Proving the ground-state spin of a seven-site cluster with 12 bonds as a site energy varies

The seven sites have one orbital each, and the 12 bonds are 1–2–3–4–5–6, 1–3, 1–4, 2–5, 2–6, 2–7, 4–6 and 4–7. The Hamiltonian is H = −t Σ hᵢⱼ + U Σ nᵢ↑nᵢ↓, where hᵢⱼ = Σσ (c†ᵢσ cⱼσ + h.c.) hops along a bond. Here t = −1 and U = 8, so energies are in units of |t|.

Let H(λ) be this Hamiltonian with the energy of site 7 lowered by λ. E(S) is the finite model's lowest energy with eight electrons and total spin S. Which spin is lowest at each point of 0 ≤ λ ≤ 5?

Lower bounds are rounded down, intervals where the spin is proved are rounded inwards, and those that contain a crossing outwards. Percentages come from the printed intervals.

Values on a grid prove nothing in between, but each E is a minimum of functions linear in λ, and so is concave. It therefore lies above the chord through any two lower bounds, between their points, and below the straight line ⟨H(λ)⟩ of any one trial state, whose slope is that state's occupation of the shifted sites, with a minus sign. The lower bounds below come from verified Cholesky factorizations (the numbers of multiplets are 490 for S = 0 and 588 for S = 1; 0.7 s in all), and the lines from the lowest state at each point, rounded upwards.

λ | E(0) ≥ | line above E(0) | E(1) ≥ | line above E(1) | other spins ≥
0 | 2.6114 | 2.6115 − 1.011λ | 2.6248 | 2.6249 − 1.0754λ | 3.6262
0.2 | 2.4091 | 2.6117 − 1.0125λ | 2.4088 | 2.6258 − 1.0846λ | 3.4090
2 | 0.5729 | 2.6305 − 1.0287λ | 0.3274 | 2.861 − 1.2667λ | 1.3051
3 | −0.9174 | 4.4501 − 1.7891λ | −1.0447 | 3.4257 − 1.4901λ | −0.1629
3.5 | −1.8265 | 4.6272 − 1.8438λ | −1.8205 | 3.818 − 1.6109λ | −1.0963
3.8 | −2.3834 | 4.7143 − 1.8677λ | −2.3136 | 4.0514 − 1.6749λ | −1.6632
5 | −4.6637 | 4.9604 − 1.9248λ | −4.4843 | 5.2603 − 1.9489λ | −3.9656

The lines above E(1) from λ = 0.2 and 2 meet at λ ≈ 1.2916, at a height of 1.2249. The nearest rival chord, under E(0), is at 1.2955 there and clears both ends too, so S = 1 on that whole interval. Between λ = 3.5 and 3, the chord under E(1) minus the line 4.6272 − 1.8438λ above E(0) goes from 0.0056 to −0.1405, which gives S = 0 from 3.5 down to 3.481. Between λ = 3 and 3.5, the chord under E(0) minus the line 3.4257 − 1.4901λ above E(1) goes from 0.1272 to −0.03685, which gives S = 1 from 3 up to 3.387. The points were chosen one at a time, each near the middle of a long stretch that was still open. Using every interval's chords and the lines from its two ends, they decide this much:

point added | proved | share of the range left open
0 and 5 | S = 0 on (0, 0.03) and (4.65, 5) | 92%
2 | S = 0 on (0, 0.09) and (4.45, 5); S = 1 on (0.25, 2.51) | 42%
3 | S = 0 on (0, 0.09) and (4.13, 5); S = 1 on (0.25, 3.33) | 19%
3.8 | S = 0 on (0, 0.09) and (3.56, 5); S = 1 on (0.25, 3.37) | 7.0%
3.5 | S = 0 on (0, 0.096) and (3.481, 5); S = 1 on (0.241, 3.469) | 3.1%
0.2 | S = 0 on (0, 0.194) and (3.481, 5); S = 1 on (0.197, 3.469) | 0.30%

The singlet and the triplet cross somewhere in 0.194 ≤ λ ≤ 0.197. At λ = 0.2 their lines' slopes are −1.0125 and −1.0846, so raising λ favours the triplet. The triplet and the singlet cross somewhere in 3.469 ≤ λ ≤ 3.481. At λ = 3.5 their lines' slopes are −1.6109 and −1.8438, so raising λ favours the singlet.